Stability against breakup of charges (+4, +3, −3, −3) of masses (1, 1, 1, 1)

Four point charges move in continuous three-dimensional space, with H = Σ pᵢ²/2mᵢ + Σᵢ<ⱼ qᵢqⱼ/rᵢⱼ and ħ = 1. Particles 1 to 4 have charges +4, +3, −3, −3 and masses 1, 1, 1, 1. E is the bottom of the spectrum, at zero total momentum, with identical particles symmetric in space. Labels such as 13 name groups of particles. Is there a bound state, and by how much?

All bounds are rounded outwards (lower ones down, upper ones up), with T and the required −V rounded up. Percentages come from the printed numbers and, except the first trial function's, are rounded down.

By the HVZ theorem the continuum starts at the lowest breakup into two fragments. A trial energy proves binding only against lower bounds on those. A fragment with no attraction counts as 0, and a pair with attraction −g/r and ν = 1/mᵢ + 1/mⱼ has −g²/(2ν). Triples are bounded below by a verified local energy (Barta) or by their pairs. Upper bounds come from Gaussians or from their own breakups. Rounded outwards:
13, 14: g = 12, ν = 2, energy −36
23, 24: g = 9, ν = 2, energy −20.25
123, 124: [−36.048, −36.000], not shown to be below its pair 13
134: [−44.480, −44.384], at least 23% below its pair 13
234: [−21.345, −21.222], at least 4.8% below its pair 23

The breakups, up to symmetry, are:
fragments | their charges | energy
13 + 24 | +1, 0 | −56.25
134 + 2 | −2, +3 | [−44.480, −44.384]
123 + 4 | +4, −3 | [−36.048, −36.000]
234 + 1 | −3, +4 | [−21.345, −21.222]
12 + 34 | +7, −6 | 0
The lowest is 13 + 24.

A first trial function is exp(−Σ aᵢⱼrᵢⱼ²), with a₁₃ = a₁₄ = 5.3, a₂₃ = a₂₄ = 1.7 and the rest zero. Its kinetic energy is (3/2)Σaν ≈ (3/2)(2 × 5.3 × 2 + 2 × 1.7 × 2) ≈ 42.0. Each ⟨1/r⟩ is √(8/(πΩ)), where Ω is the pair's resistance in a network of conductances aᵢⱼ: Ω₁₂ = 0.3885, Ω₁₃ = Ω₁₄ = 0.1658, Ω₂₃ = Ω₂₄ = 0.3655, Ω₃₄ = 0.2857. The potential energy is 12 × 2.560 − 24 × 3.919 − 18 × 2.640 + 9 × 2.985 ≈ −84.0. The total, about −42.0, is 25% short of −56.250.

Sums of such Gaussians, symmetrized and with every aᵢⱼ locally optimized as a random search adds terms, under a growing cap on their widths, give in ball arithmetic the upper bounds U. Margins are relative, and rounded down.
Gaussians | U | margin below −56.250 | seconds
1 | −48.0 | −14.7% | 0.03
3 | −55.0 | −2.23% | 0.1
8 | −57.6 | 2.40% | 0.4
20 | −58.485 | 3.97% | 1.4
60 | −58.664 | 4.29% | 3.9
200 | −58.678 | 4.31% | 18

U first passes −56.250 with eight Gaussians. The system is bound, by at least 2.42. A separate splitting of H into triples gives E ≥ −65.22, so the binding energy is at most 8.97.

In the last trial state (⟨1/r⟩ is rounded so as to raise the energy, and ⟨r⟩ is uncertified):
pairs | qᵢqⱼ | ⟨1/r⟩ | ⟨r⟩ | ⟨r⟩ of the pair alone
12 | +12 | 2.2591 | 0.572 | –
13, 14 | −12 | 4.4826 | 0.375 | 0.250
23, 24 | −9 | 3.3271 | 0.464 | 0.333
34 | +9 | 2.5564 | 0.523 | –
Its potential energy is thus V ≤ −117.35, and its kinetic energy is found to be T ≤ 19.649/m₁ + 9.4005/m₂ + 14.815/m₃ + 14.815/m₄. For other masses the same state, best dilated, gives E ≤ −V²/(4T). That proves binding if it's below each breakup whose fragments don't have opposite charges, since a 1/r tail binds any that do. For example:
change | T | E ≤ | those breakups ≥ | verdict
m₁ × 0.8 | 63.592 | −54.13 | −52.25 (13 + 24) | bound
m₁ × 1.25 | 54.750 | −62.88 | −60.25 (13 + 24) | bound
m₂ × 0.8 | 61.030 | −56.41 | −54.00 (13 + 24) | bound
m₂ × 1.25 | 56.800 | −60.61 | −58.50 (13 + 24) | bound
m₃ × 0.8 | 62.384 | −55.18 | −54.00 (14 + 23) | bound
m₃ × 1.25 | 55.717 | −61.79 | −60.25 (13 + 24) | bound
m₃ and m₄ × 0.8 | 66.087 | −52.09 | −50.00 (13 + 24) | bound
m₃ and m₄ × 1.25 | 52.754 | −65.26 | −62.50 (13 + 24) | bound
At the original masses it's enough that −V ≥ 114.91 > √(4 × 58.680 × 56.250). The repulsions add up to at most 50.12 and can only raise thresholds, so they could all be 4.8% stronger.

Suppose that only one level of the trial state's symmetry lay below ρ = −56.250, which isn't proved. With the state's variance of 68.6 and ρ − U ≥ 2.42, Temple's inequality would give E ≥ −58.67860 − 68.6/2.42 ≥ −87.1, no better than −65.22. A further calculation, which weights the residual by the inverse kinetic energy (Lehmann and Goerisch), would give −58.7045. Without the hypothesis, this shows only that some level lies between that value and ρ.